Supersymmetric fermions on a bow tie

Spinless fermions may not occupy both ends of a bond, and the bonds are 1–2, 1–3, 2–3, 3–4, 3–5, 4–5. Pᵢ projects on the states with all neighbours of i empty, and H = Σᵢ λᵢ²Pᵢ + Σ λᵢλⱼ(Pᵢc†ᵢcⱼPⱼ + h.c.), the second sum over bonds. Find the lowest eigenvalue E₀, and the particle numbers N at which it occurs, for
  (a) λ = (1, 1, 1, 1, 1)
  (b) λ = (1, 3, 1, 1, 3)
  (c) λ = (3, 3, 2, 3, 3)
  (d) λ = (3, 1, 1, 3, 3)

(a) Q = Σ λᵢcᵢPᵢ has Q² = 0 and QQ† + Q†Q = H. So H ≥ 0, and Q pairs every state of positive energy with one of the other parity. Counting configurations by N gives Witten's index 1 − 5 + 4 = 0, which decides nothing. With kets listing the occupied sites, created in ascending order, Q|i⟩ = λᵢ|∅⟩ and
  Q|14⟩ = −|1⟩ + |4⟩; Q|15⟩ = −|1⟩ + |5⟩; Q|24⟩ = −|2⟩ + |4⟩; Q|25⟩ = −|2⟩ + |5⟩
On N = 1 to 2, Q has the ranks 1, 3, whatever the λ, as rescaling each ket by the product of its λᵢ shows. A sector has as many zero-energy states as configurations, minus the ranks of Q into it and out of it. At N = 1 the number of zero-energy states is 5 − 1 − 3 = 1, namely |1⟩ + |2⟩ − 4|3⟩ + |4⟩ + |5⟩. On that state Q gives the coefficients 1 + 1 − 4 + 1 + 1 on |∅⟩, and Q† gives −1 + 1 on |14⟩, −1 + 1 on |15⟩, −1 + 1 on |24⟩, −1 + 1 on |25⟩. All these sums vanish. At N = 2 the number of zero-energy states is 4 − 3 = 1, namely |14⟩ − |15⟩ − |24⟩ + |25⟩. On that state Q gives the coefficients −1 + 1 on |1⟩, 1 − 1 on |2⟩, 1 − 1 on |4⟩, −1 + 1 on |5⟩, and Q† finds no free site. All these sums vanish. So E₀ = 0, and it occurs only at N = 1 and 2.

(b) Now
  Q|14⟩ = −|1⟩ + |4⟩; Q|15⟩ = −3|1⟩ + |5⟩; Q|24⟩ = −|2⟩ + 3|4⟩; Q|25⟩ = −3|2⟩ + 3|5⟩
On N = 1 to 2, Q has the ranks 1, 3. At N = 1 the number of zero-energy states is 5 − 1 − 3 = 1, namely |1⟩ + 3|2⟩ − 20|3⟩ + |4⟩ + 3|5⟩. On that state Q gives the coefficients 1 + 9 − 20 + 1 + 9 on |∅⟩, and Q† gives −1 + 1 on |14⟩, −3 + 3 on |15⟩, −3 + 3 on |24⟩, −9 + 9 on |25⟩. All these sums vanish. At N = 2 the number of zero-energy states is 4 − 3 = 1, namely 9|14⟩ − 3|15⟩ − 3|24⟩ + |25⟩. On that state Q gives the coefficients −9 + 9 on |1⟩, 3 − 3 on |2⟩, 9 − 9 on |4⟩, −3 + 3 on |5⟩, and Q† finds no free site. All these sums vanish. So E₀ = 0, and it occurs only at N = 1 and 2.

(c) Now
  Q|14⟩ = −3|1⟩ + 3|4⟩; Q|15⟩ = −3|1⟩ + 3|5⟩; Q|24⟩ = −3|2⟩ + 3|4⟩; Q|25⟩ = −3|2⟩ + 3|5⟩
On N = 1 to 2, Q has the ranks 1, 3. At N = 1 the number of zero-energy states is 5 − 1 − 3 = 1, namely |1⟩ + |2⟩ − 6|3⟩ + |4⟩ + |5⟩. On that state Q gives the coefficients 3 + 3 − 12 + 3 + 3 on |∅⟩, and Q† gives −3 + 3 on |14⟩, −3 + 3 on |15⟩, −3 + 3 on |24⟩, −3 + 3 on |25⟩. All these sums vanish. At N = 2 the number of zero-energy states is 4 − 3 = 1, namely |14⟩ − |15⟩ − |24⟩ + |25⟩. On that state Q gives the coefficients −3 + 3 on |1⟩, 3 − 3 on |2⟩, 3 − 3 on |4⟩, −3 + 3 on |5⟩, and Q† finds no free site. All these sums vanish. So E₀ = 0, and it occurs only at N = 1 and 2.

(d) Now
  Q|14⟩ = −3|1⟩ + 3|4⟩; Q|15⟩ = −3|1⟩ + 3|5⟩; Q|24⟩ = −3|2⟩ + |4⟩; Q|25⟩ = −3|2⟩ + |5⟩
On N = 1 to 2, Q has the ranks 1, 3. At N = 1 the number of zero-energy states is 5 − 1 − 3 = 1, namely 3|1⟩ + |2⟩ − 28|3⟩ + 3|4⟩ + 3|5⟩. On that state Q gives the coefficients 9 + 1 − 28 + 9 + 9 on |∅⟩, and Q† gives −9 + 9 on |14⟩, −9 + 9 on |15⟩, −3 + 3 on |24⟩, −3 + 3 on |25⟩. All these sums vanish. At N = 2 the number of zero-energy states is 4 − 3 = 1, namely |14⟩ − |15⟩ − 3|24⟩ + 3|25⟩. On that state Q gives the coefficients −3 + 3 on |1⟩, 9 − 9 on |2⟩, 3 − 3 on |4⟩, −3 + 3 on |5⟩, and Q† finds no free site. All these sums vanish. So E₀ = 0, and it occurs only at N = 1 and 2.